A sum of squares for a cluster–Ising model on an infinite chain with second-neighbour bonds

Each site has a spin ½ with Pauli matrices X, Y, Z, and a string is a product of these. H is the sum of h over all shifts of the site numbers. Enclose the ground-state energy per site, e₀, for
  (a) h = −Z₁Z₂X₃Z₄Z₅ − Y₁Y₂ − Y₁Y₃
  (b) h = −Z₁Z₂X₃Z₄Z₅ − X₁X₂ − X₁X₃
  (c) h = −4Z₁Z₂X₃Z₄Z₅ + 3X₁X₂ + X₁X₃

Bounds are rounded outwards (lower ones down, upper ones up). Unless stated otherwise, percentages come from the rounded numbers as printed.

(a) Giving each term its own lowest eigenvalue, e₀ ≥ −3. The aim is to write the energy as a constant plus squares A†A, whose means cannot be negative. H is unchanged by shifts. Average the ground state over them, and write ≃ between operators that then have equal means. In A†A, two strings with real coefficients leave a cross term only if they commute, and a relative factor i reverses that. Take
  A₁ = 2 − 2Y₁Y₂ − Y₁Y₃ − Z₂Z₃X₄Z₅Z₆ + Y₂Y₃
    A₁² = 11 − 10Y₁Y₂ − 8Y₁Y₃ − 4Z₂Z₃X₄Z₅Z₆ + 8Y₂Y₃ + 2X₂X₃X₄Z₅Z₆ ≃ 11 − 2Y₁Y₂ − 8Y₁Y₃ − 4Z₁Z₂X₃Z₄Z₅ + 2X₁X₂X₃Z₄Z₅
  A₂ = 2Y₁ − 2Y₂ − iZ₂X₃X₄Z₅Z₆ + 2iX₂Z₃X₄Z₅Z₆
    A₂†A₂ = 13 − 8Y₁Y₂ − 4X₂X₃X₄Z₅Z₆ − 8Z₂Z₃X₄Z₅Z₆ − 4Y₂Y₃ ≃ 13 − 12Y₁Y₂ − 4X₁X₂X₃Z₄Z₅ − 8Z₁Z₂X₃Z₄Z₅
Let W = 2A₁² + A₂†A₂, and compare it with the energy term by term:
operator | coefficient in W | in 16h
Z₁Z₂X₃Z₄Z₅ | 2·(−4) − 8 = −16 | −16
Y₁Y₂ | 2·(−2) − 12 = −16 | −16
Y₁Y₃ | 2·(−8) = −16 | −16
X₁X₂X₃Z₄Z₅ | 2·2 − 4 = 0 | 0
1 | 2·11 + 13 = 35 | 0
So 16h ≃ W − 35. As ⟨W⟩ ≥ 0, e₀ ≥ −35/16 = −2.1875.

For an upper bound, start from the uniform mixture with Y₂Y₃ = Y₂Y₄ = 1, repeated every two sites. With c = cos θ and s = sin θ, U = exp(iθG/2) has U†PU = cP + i·sPG if P anticommutes with G. Apply U, with all its repeats, in turn for
  G = Z₂Z₃X₄Z₅X₆Y₇, c₁ = 40/41, s₁ = −9/41
  G = Y₂X₃Z₄X₅Z₆Z₇, c₂ = 40/41, s₂ = −9/41
Only products of the fixed strings have nonzero means in the starting state, so ⟨Z₁Z₂X₃Z₄Z₅⟩ = −c₁s₂ = 360/1681, ⟨Y₁Y₂⟩ = ⟨Y₂Y₃⟩ = c₁c₂ = 1600/1681, ⟨Y₁Y₃⟩ = ⟨Y₂Y₄⟩ = c₁²c₂² = 2560000/2825761, ⟨Z₂Z₃X₄Z₅Z₆⟩ = −s₁c₂ = 360/1681. The terms of h and of its shift by 1 give e₀ ≤ [−360/1681 − 1600/1681 − 2560000/2825761 − 360/1681 − 1600/1681 − 2560000/2825761]/2 ≤ −2.0719.

Hence −2.1875 ≤ e₀ ≤ −2.0719, a gap of 5.6% of the trial energy's depth below the spectrum's mean (at 0). A ring of 12 sites gives −2.085 (uncertified). Of the unrounded lower bound's slack in that ring, in shares rounded to add up, the squares in turn hold 61%, 39%.

(b) Term by term, e₀ ≥ −3. Average as before. Take
  A₁ = 3Z₁Z₂X₃Z₄Z₅ − X₄X₅ − iZ₁Z₂Y₄Z₅ − Z₁Y₃Y₄Z₆ − 2iZ₁Z₂X₃Y₄Z₅X₆
    A₁†A₁ = 16 + 6Z₁Z₂X₃Y₄Y₅ − 6X₃X₄ − 6Z₂Z₃X₄Z₅Z₆ − 12X₄X₆ + 4X₃X₆ ≃ 16 + 6Z₁Z₂X₃Y₄Y₅ − 6X₁X₂ − 6Z₁Z₂X₃Z₄Z₅ − 12X₁X₃ + 4X₁X₄
  A₂ = 3 − 4Z₁Z₂X₃Z₄Z₅ − 2X₃X₅ + 3iZ₁Z₂Y₄Z₅
    A₂†A₂ = 38 − 24Z₁Z₂X₃Z₄Z₅ − 12X₃X₅ − 24X₃X₄ − 12Z₁Z₂X₃Y₄Y₅ ≃ 38 − 24Z₁Z₂X₃Z₄Z₅ − 12X₁X₃ − 24X₁X₂ − 12Z₁Z₂X₃Y₄Y₅
Let W = 2A₁†A₁ + A₂†A₂:
operator | in W | in 36h
Z₁Z₂X₃Z₄Z₅ | 2·(−6) − 24 = −36 | −36
X₁X₂ | 2·(−6) − 24 = −36 | −36
X₁X₃ | 2·(−12) − 12 = −36 | −36
Z₁Z₂X₃Y₄Y₅ | 2·6 − 12 = 0 | 0
X₁X₄ | 2·4 = 8 | 0
1 | 2·16 + 38 = 70 | 0
So 36h ≃ W − 70 − 8X₁X₄. As ⟨W⟩ ≥ 0 and no string's mean exceeds 1 in size, e₀ ≥ (−70 − 8)/36 = −13/6 ≥ −2.1667.

For an upper bound, take the uniform mixture with X₁X₂ = X₁X₃ = 1, repeated every two sites. Only products of the fixed strings have nonzero means, so ⟨Z₁Z₂X₃Z₄Z₅⟩ = ⟨Z₂Z₃X₄Z₅Z₆⟩ = 0, ⟨X₂X₃⟩ = ⟨X₂X₄⟩ = 1. The terms of h and of its shift by 1 give e₀ ≤ [−1 − 1 − 1 − 1]/2 = −2.

Hence −2.1667 ≤ e₀ ≤ −2, a gap of 8.3% of the trial energy's depth below the spectrum's mean (at 0). A ring of 12 sites gives −2.052. The squares hold 57%, 38%, and the leftover terms 5%.

(c) Term by term, e₀ ≥ −8. Average as before. Take
  A₁ = 6 − 6Z₁Z₂X₃Z₄Z₅ + X₂X₃ + 3X₃X₄ + X₃X₅
    A₁² = 83 − 72Z₁Z₂X₃Z₄Z₅ + 12X₂X₃ + 36X₃X₄ + 12X₃X₅ + 6X₂X₄ + 2X₂X₅ + 6X₄X₅ ≃ 83 − 72Z₁Z₂X₃Z₄Z₅ + 54X₁X₂ + 18X₁X₃ + 2X₁X₄
Let W = A₁²:
operator | in W | in 18h
Z₁Z₂X₃Z₄Z₅ | −72 | −72
X₁X₂ | 54 | 54
X₁X₃ | 18 | 18
X₁X₄ | 2 | 0
1 | 83 | 0
So 18h ≃ W − 83 − 2X₁X₄. Thus e₀ ≥ (−83 − 2)/18 = −85/18 ≥ −4.7223.

For an upper bound, take the uniform mixture with Z₁Z₂X₃Z₄Z₅ = Z₂Z₃X₄Z₅Z₆ = 1, repeated every two sites. Then ⟨X₁X₂⟩ = ⟨X₁X₃⟩ = ⟨X₂X₃⟩ = ⟨X₂X₄⟩ = 0. The terms of h and of its shift by 1 give e₀ ≤ [−4 − 4]/2 = −4.

Hence −4.7223 ≤ e₀ ≤ −4, a gap of 18% of the trial energy's depth below the spectrum's mean (at 0). A ring of 12 sites gives −4.279.